Three lower bounds compared for a particle on the 4-sphere

(a) A particle on the unit 4-sphere has H = −∇² + V with V = (1/2) cos θ + 2 cos²θ (ħ²/2m = 1), where θ is the angle from a pole. E₀ is its lowest energy. Bound E₀ by a solvable potential, by a factorization and by Temple's inequality.
(b) As in (a), with V = 2 cos θ + 2 cos²θ.
(c) As in (a), with V = 4 cos θ + 2 cos²θ.

Bounds are rounded outwards (lower ones down, upper ones up), and energy variances are rounded up. Gaps, percentages and ratios of misses come from the rounded numbers as printed.

(a) The ground state has no node, so work among functions of θ alone. Here ∇²ψ = ψ″ + 3ψ′ cot θ, with weight sin³θ. With c = cos θ ∈ [−1, 1], V = 2c² + c/2.

Without V, level n is n(n + 3). Since
  V + 1/32 = 2c² + c/2 + 1/32 = 2(c + 1/8)² ≥ 0
min–max gives E₀ ≥ −1/32.

For real W(θ), integrating ‖ψ′ + Wψ‖² by parts gives H = A†A + U, with A = d/dθ + W and U = V + div W − W², where div W = W′ + 3W cot θ. As A†A ≥ 0, E₀ ≥ inf U, and a number lies under U if the difference can be written with no negative term. With W = ac sin θ, U = a²c⁴ + (−a² + 5a + 2)c² + c/2 − a, and inf U is largest near a = −0.274. For W = −(c/4) sin θ,
  div W = 1/4 − 5c²/4 and W² = c²/16 − c⁴/16
  U = c⁴/16 + 11c²/16 + c/2 + 1/4
  U − 3/20 = c⁴/16 + 11c²/16 + c/2 + 1/10 = (5/8)(c + 2/5)² + c⁴/16 + c²/16 ≥ 0
so E₀ ≥ 3/20 = 0.15.

Let E₁ be the next level in this sector. Without V, level n is n(n + 3). Since
  V + 1/32 = 2c² + c/2 + 1/32 = 2(c + 1/8)² ≥ 0
min–max gives E₁ ≥ 4 − 1/32 = 127/32 > 15/4. If E₁ ≥ ρ, then (H − E₀)(H − ρ) ≥ 0, so a state of mean energy η < ρ and variance σ² gives Temple's bounds η − σ²/(ρ − η) ≤ E₀ ≤ η.

For ψ = 1, Hψ = 2c² + c/2. Averaging over the normalized measure, ⟨cⁿ⁺²⟩/⟨cⁿ⟩ = (n + 1)/(n + 5) and odd moments vanish, so ⟨c²⟩ = 1/5 and ⟨c⁴⟩ = 3/35. Then
  (ψ, Hψ) = ⟨2c² + c/2⟩ = 2/5
  ‖Hψ‖² = ⟨4c⁴ + 2c³ + c²/4⟩ = 12/35 + 1/20 = 11/28
so η = 2/5 and σ² = 11/28 − (2/5)² = 163/700. Thus E₀ ≥ 2/5 − (163/700)/(15/4 − 2/5) = 155/469 > 0.330.

So 0.330 ≤ E₀ ≤ 0.400, a gap of 17% of the zero-point energy (0.404). Numerically (uncertified) E₀ ≈ 0.3724. On the same scale the lower bounds −0.032, 0.150 and 0.330 miss it by 100%, 55% and 10%, and the upper by 6.8%. Here Temple's inequality comes 0.2224/0.0424 ≈ 5.2 times closer than the factorization.

(b) With c = cos θ ∈ [−1, 1], V = 2c² + 2c.

Without V, level n is n(n + 3). Since
  V + 1/2 = 2c² + 2c + 1/2 = 2(c + 1/2)² ≥ 0
min–max gives E₀ ≥ −1/2.

With W = (bc + a) sin θ, U = b²c⁴ + 2abc³ + (a² − b² + 5b + 2)c² + (−2ab + 4a + 2)c − a² − b, and inf U is largest near a = −0.423 and b = −0.374. For W = (−3c/8 − 17/40) sin θ,
  div W = −15c²/8 − 17c/10 + 3/8 and W² = −9c⁴/64 − 51c³/160 − c²/25 + 51c/160 + 289/1600
  U = 9c⁴/64 + 51c³/160 + 33c²/200 − 3c/160 + 311/1600
  U − 19/100 = (9/64)(c² + 17c/15 − 1/12)² + (1/128)(c + 1/2)² + 37/25600 ≥ 0
so E₀ ≥ 19/100 = 0.19.

Without V, level n is n(n + 3). Since
  V + 1/2 = 2c² + 2c + 1/2 = 2(c + 1/2)² ≥ 0
min–max gives E₁ ≥ 4 − 1/2 = 7/2.

For ψ = 1 − 3c/8 − c²/8, Hψ = −c⁴/4 − c³ + c/2 + 1/4. Averaging over the normalized measure, ⟨cⁿ⁺²⟩/⟨cⁿ⟩ = (n + 1)/(n + 5) and odd moments vanish, so ⟨c²⟩ = 1/5, ⟨c⁴⟩ = 3/35, ⟨c⁶⟩ = 1/21 and ⟨c⁸⟩ = 1/33. Then
  ‖ψ‖² = ⟨c⁴/64 + 3c³/32 − 7c²/64 − 3c/4 + 1⟩ = 3/2240 − 7/320 + 1 = 1097/1120
  (ψ, Hψ) = ⟨c⁶/32 + 7c⁵/32 + c⁴/8 − 17c³/16 − 7c²/32 + 13c/32 + 1/4⟩ = 1/672 + 3/280 − 7/160 + 1/4 = 367/1680
  ‖Hψ‖² = ⟨c⁸/16 + c⁷/2 + c⁶ − c⁵/4 − 9c⁴/8 − c³/2 + c²/4 + c/4 + 1/16⟩ = 1/528 + 1/21 − 27/280 + 1/20 + 1/16 = 101/1540
so η = (367/1680)/(1097/1120) = 734/3291 and σ² = (101/1540)/(1097/1120) − (734/3291)² < 0.0173. Thus E₀ ≥ 734/3291 − 0.0173/(7/2 − 734/3291) > 0.2177.

So 0.2177 ≤ E₀ ≤ 0.2231, a gap of 0.75% of the zero-point energy (0.721). Numerically (uncertified) E₀ ≈ 0.22116. On the same scale the lower bounds −0.5000, 0.1900 and 0.2177 miss it by 100%, 4.3% and 0.48%, and the upper by 0.27%. Here Temple's inequality comes 0.03116/0.00346 ≈ 9.0 times closer than the factorization.

(c) With c = cos θ ∈ [−1, 1], V = 2c² + 4c.

Without V, level n is n(n + 3). Since
  V + 2 = 2c² + 4c + 2 = 2(c + 1)² ≥ 0
min–max gives E₀ ≥ −2.

With W = (bc + a) sin θ, U = b²c⁴ + 2abc³ + (a² − b² + 5b + 2)c² + (−2ab + 4a + 4)c − a² − b, and inf U is largest near a = −0.816 and b = −0.387. For W = (−3c/8 − 13/16) sin θ,
  div W = −15c²/8 − 13c/4 + 3/8 and W² = −9c⁴/64 − 39c³/64 − 133c²/256 + 39c/64 + 169/256
  U = 9c⁴/64 + 39c³/64 + 165c²/256 + 9c/64 − 73/256
  U + 3/10 = (c + 1/6)²(c + 1)(9c/64 + 27/64) + (1/32)(c − 1/4)² + 3/2560 ≥ 0
so E₀ ≥ −3/10 = −0.3.

Without V, level n is n(n + 3). Since
  V + 2 = 2c² + 4c + 2 = 2(c + 1)² ≥ 0
min–max gives E₁ ≥ 4 − 2 = 2.

For ψ = 1 − 5c/6 + c²/6, Hψ = c⁴/3 − c³ + c²/3 + 2c/3 − 1/3. Averaging over the normalized measure, ⟨cⁿ⁺²⟩/⟨cⁿ⟩ = (n + 1)/(n + 5) and odd moments vanish, so ⟨c²⟩ = 1/5, ⟨c⁴⟩ = 3/35, ⟨c⁶⟩ = 1/21 and ⟨c⁸⟩ = 1/33. Then
  ‖ψ‖² = ⟨c⁴/36 − 5c³/18 + 37c²/36 − 5c/3 + 1⟩ = 1/420 + 37/180 + 1 = 761/630
  (ψ, Hψ) = ⟨c⁶/18 − 4c⁵/9 + 11c⁴/9 − 7c³/6 − 5c²/18 + 17c/18 − 1/3⟩ = 1/378 + 11/105 − 1/18 − 1/3 = −38/135
  ‖Hψ‖² = ⟨c⁸/9 − 2c⁷/3 + 11c⁶/9 − 2c⁵/9 − 13c⁴/9 + 10c³/9 + 2c²/9 − 4c/9 + 1/9⟩ = 1/297 + 11/189 − 13/105 + 2/45 + 1/9 = 194/2079
so η = (−38/135)/(761/630) = −532/2283 and σ² = (194/2079)/(761/630) − (532/2283)² < 0.023. Thus E₀ ≥ −532/2283 − 0.023/(2 + 532/2283) > −0.2434.

So −0.2434 ≤ E₀ ≤ −0.2330, a gap of 0.59% of the zero-point energy (1.77). Numerically (uncertified) E₀ ≈ −0.23495. On the same scale the lower bounds −2.0000, −0.3000 and −0.2434 miss it by 100%, 3.7% and 0.48%, and the upper by 0.11%. Here Temple's inequality comes 0.06505/0.00845 ≈ 7.7 times closer than the factorization.